Choosing moments to bound the energy of a nine-site piece of the triangular lattice in the extended Hubbard model

The sites, with one orbital each, lie on a triangular grid:

   1   2   3
 4       5   6   7
               8   9

The 12 nearest-neighbour bonds are 1–2–3, 5–6–7–8–9, 1–4, 2–5, 3–5, 3–6, 6–8 and 7–9. The Hamiltonian is H = −t Σ hᵢⱼ + U Σ nᵢ↑nᵢ↓ + V Σ (nᵢ − 1)(nⱼ − 1), where hᵢⱼ = Σσ (c†ᵢσ cⱼσ + h.c.) hops along a bond. Here t = 1, U = 4 and V = 2 on the bonds, so energies are in units of t.

E₀ is the lowest energy of this finite lattice model with nine electrons. Which of 10 families of constraints raise a lower bound on it most cheaply?

Bounds are rounded outwards (lower ones down, upper ones up). Unless stated otherwise, gaps and percentages come from the printed numbers.

The one-electron levels are −3.029, −2.116, −1.135, 0, 0.713, 1 (twice), 1.476 and 2.091, so nine free electrons leave an open shell, with one in the orbital at 0.713, at a total of −11.85. With the interaction, the best determinant found gives E₀ ≤ −6.983, and a Lanczos vector of spin 1/2 over 15,876 determinants gives E₀ ≤ −7.626. Their difference, 0.643, serves as the correlation energy.

A ground state chosen with total Sᶻ = ½ makes the matrix ⟨A†B⟩ positive semidefinite for A, B in any list of operators, and has ⟨A†(Σnᵢ − 9)⟩ = ⟨A†(Sᶻ − ½)⟩ = 0, so the least ⟨H⟩ under these conditions is a lower bound. The first list has 1, cᵢσ, nᵢ, nᵢ↑nᵢ↓, cᵢ↑cᵢ↓, the spins Sᵢ and their adjoints. Averaging over the four permutations of the sites that preserve H leaves 314 unknown moments, and the bound is −11.859. No state has the optimal moments found. They make site 6 empty, single and double with probabilities p₀ = 0.388, p₁ = 0.000 and p₂ = 0.612, for which Cauchy–Schwarz limits √(⟨h₃₆⟩² + ⟨h₅₆⟩² + ⟨h₆₇⟩² + ⟨h₆₈⟩²) to √(8p₁)(√p₀ + √p₂) = 0.00, yet they have √(0.763² + 0.763² + 0.783² + 0.783²) = 1.55.

At site 2 the equations of motion are
  [c₂↑, H] = −c₁↑ − c₃↑ − c₅↑ + 4n₂↓c₂↑ + φc₂↑,
  [n₂↓c₂↑, H] = 4n₂↓c₂↑ + φn₂↓c₂↑ − (n₂↓c₁↑ − S⁻₂c₁↓ + c†₁↓c₂↑c₂↓) − (n₂↓c₃↑ − S⁻₂c₃↓ + c†₃↓c₂↑c₂↓) − (n₂↓c₅↑ − S⁻₂c₅↓ + c†₅↓c₂↑c₂↓),
where φ = 2(n₁ − 1) + 2(n₃ − 1) + 2(n₅ − 1) is the potential of the other sites.
They suggest some of these 10 candidates, each taken together with adjoints, spin-rotated images and i ↔ j:
- Hubbard operators: nᵢ↓cᵢ↑ on the 9 sites
- spin-flip hops: c†ᵢ↑cⱼ↓ on the 12 bonds
- singlet pairs: cᵢ↑cⱼ↓ − cᵢ↓cⱼ↑ on the 12 bonds
- spin-dressed electrons: Sᶻᵢcⱼ↑ + S⁻ᵢcⱼ↓ on the 12 bonds
- charge-dressed electrons: nᵢcⱼ↑ on the 12 bonds
- electron triples: cᵢ↑cᵢ↓cⱼ↑ on the 12 bonds
- assisted hops: Σσ (nᵢ,−σ − ½)c†ᵢσ cⱼσ on the 12 bonds
- distant hops: c†ᵢσ cₖσ′ on the 9 pairs i, k two bonds apart
- distant pairs: cᵢσ cₖσ′ on the 9 pairs i, k two bonds apart
- three-site density matrices: ρ ⪰ 0 on the 15 connected triples

Each round tries every candidate left. The table gives the share of the remaining gap that it closes, and in brackets the moments that it adds. Of those that close at least 2% and a third of the round's largest share, the best per added moment is kept. A row ends when its family is kept. Nothing tried in round 5 reaches 2%, so we stop there. Figures for sets whose bounds aren't printed use unrounded values.

candidate | round 1 | round 2 | round 3 | round 4 | round 5
Hubbard operators | 15% (134) | 57% (226)
spin-flip hops | 3% (395) | 1% (333) | 0% (333) | 0.1% (283) | 0.1% (228)
singlet pairs | 3% (94) | 2% (80) | 0% (80) | 0% (67) | 0% (49)
spin-dressed electrons | 0.3% (431) | 33% (661) | 37% (797)
charge-dressed electrons | 44% (408)
electron triples | 11% (316) | 15% (232) | 4% (232) | 1% (232) | <0.1% (130)
assisted hops | 10% (525) | 9% (459) | 0.1% (444) | 0% (387) | 0.2% (274)
distant hops | 15% (384) | 5% (342) | 0% (322) | 0.3% (285) | 0.3% (280)
distant pairs | 0% (162) | <0.1% (162) | 0% (142) | <0.1% (142) | 0% (132)
three-site density matrices | 59% (1283) | 36% (1101) | 28% (1031) | 18% (814)

round | added | moments | largest block | seconds for the kept set | E₀ ≥ | gap/correlation energy
1 | charge-dressed electrons | 722 | 21 | 0.5 | −9.995 | 368%
2 | Hubbard operators | 948 | 28 | 0.7 | −8.649 | 159%
3 | spin-dressed electrons | 1745 | 42 | 2.6 | −8.273 | 101%
4 | three-site density matrices | 2559 | 42 | 8.5 | −8.157 | 83%

The spin-dressed electrons work together with the charge-dressed electrons: they raise the bound by 0.013 in round 1, but by 0.774 in round 2. Once the Hubbard operators are in, the gain from electron triples falls from 0.365 to 0.039. Leaving one family out of the final set multiplies its gap by 2.5 (charge-dressed electrons), 1.83 (Hubbard operators), 1.39 (spin-dressed electrons) and 1.22 (three-site density matrices).

Here are some uncertified moments of the optima found, beside the symmetry-averaged trial state's. Spin correlations are left out where the energy needn't fix them yet.

moment | round 1 | round 2 | round 4 | trial state
⟨n₁⟩ | 0.981 | 1.012 | 0.979 | 0.905
⟨n₂⟩ | 1.152 | 1.077 | 1.124 | 1.317
⟨n₃⟩ | 0.842 | 0.906 | 0.883 | 0.732
⟨n₄⟩ | 1.121 | 1.084 | 1.079 | 1.170
⟨n₆⟩ | 1.222 | 1.117 | 1.164 | 1.398
⟨n₁↑n₁↓⟩ | 0.125 | 0.200 | 0.177 | 0.139
⟨n₂↑n₂↓⟩ | 0.249 | 0.239 | 0.262 | 0.378
⟨n₃↑n₃↓⟩ | 0.047 | 0.116 | 0.128 | 0.085
⟨n₄↑n₄↓⟩ | 0.171 | 0.169 | 0.176 | 0.241
⟨n₆↑n₆↓⟩ | 0.302 | 0.310 | 0.321 | 0.435
⟨h₁₂⟩ | 1.254 | 0.978 | 0.925 | 0.864
⟨h₁₄⟩ | 1.409 | 1.421 | 1.481 | 1.562
⟨h₂₃⟩ | 0.820 | 0.833 | 0.831 | 0.716
⟨h₃₅⟩ | 1.022 | 0.875 | 0.901 | 1.383
⟨h₃₆⟩ | 0.778 | 0.744 | 0.748 | 0.623
⟨S₁·S₂⟩ | – | – | −0.151 | −0.134
⟨S₁·S₄⟩ | – | – | −0.382 | −0.392
⟨S₂·S₃⟩ | – | – | −0.095 | −0.039
⟨S₃·S₅⟩ | – | – | −0.120 | −0.267

The mean occupations per one-electron orbital, each rounded on its own, are:

level | round 1 | round 2 | round 4 | trial state
−3.029 | 1.992 | 1.983 | 1.972 | 1.971
−2.116 | 1.994 | 1.966 | 1.955 | 1.958
−1.135 | 1.961 | 1.898 | 1.890 | 1.903
0.000 | 1.824 | 1.409 | 1.564 | 1.738
0.713 | 0.477 | 0.520 | 0.478 | 0.900
1.000 | 0.348 | 0.478 | 0.432 | 0.040
1.476 | 0.033 | 0.174 | 0.180 | 0.294
2.091 | 0.024 | 0.094 | 0.096 | 0.156

With the multipliers checked in interval arithmetic, the families kept give −8.157 ≤ E₀ ≤ −7.626. For other values of V, here is the bracket with the first list and Hubbard operators, and the share of it that one more family closes.

V | 0 | 0.5 | 1 | 4
E₀ ≤ | −5.213 | −5.628 | −6.109 | −15.968
E₀ ≥ | −6.773 | −7.492 | −8.370 | −21.214
spin-flip hops | 0% | <0.1% | <0.1% | 8%
singlet pairs | 8% | 10% | 7% | 2%
spin-dressed electrons | 67% | 49% | 32% | 4%
charge-dressed electrons | 19% | 35% | 48% | 68%
electron triples | 0% | 6% | 7% | 8%
assisted hops | 18% | 18% | 15% | 5%
distant hops | 0% | 3% | 6% | 14%
distant pairs | 0% | 0% | 0% | 0%
three-site density matrices | 48% | 52% | 54% | 68%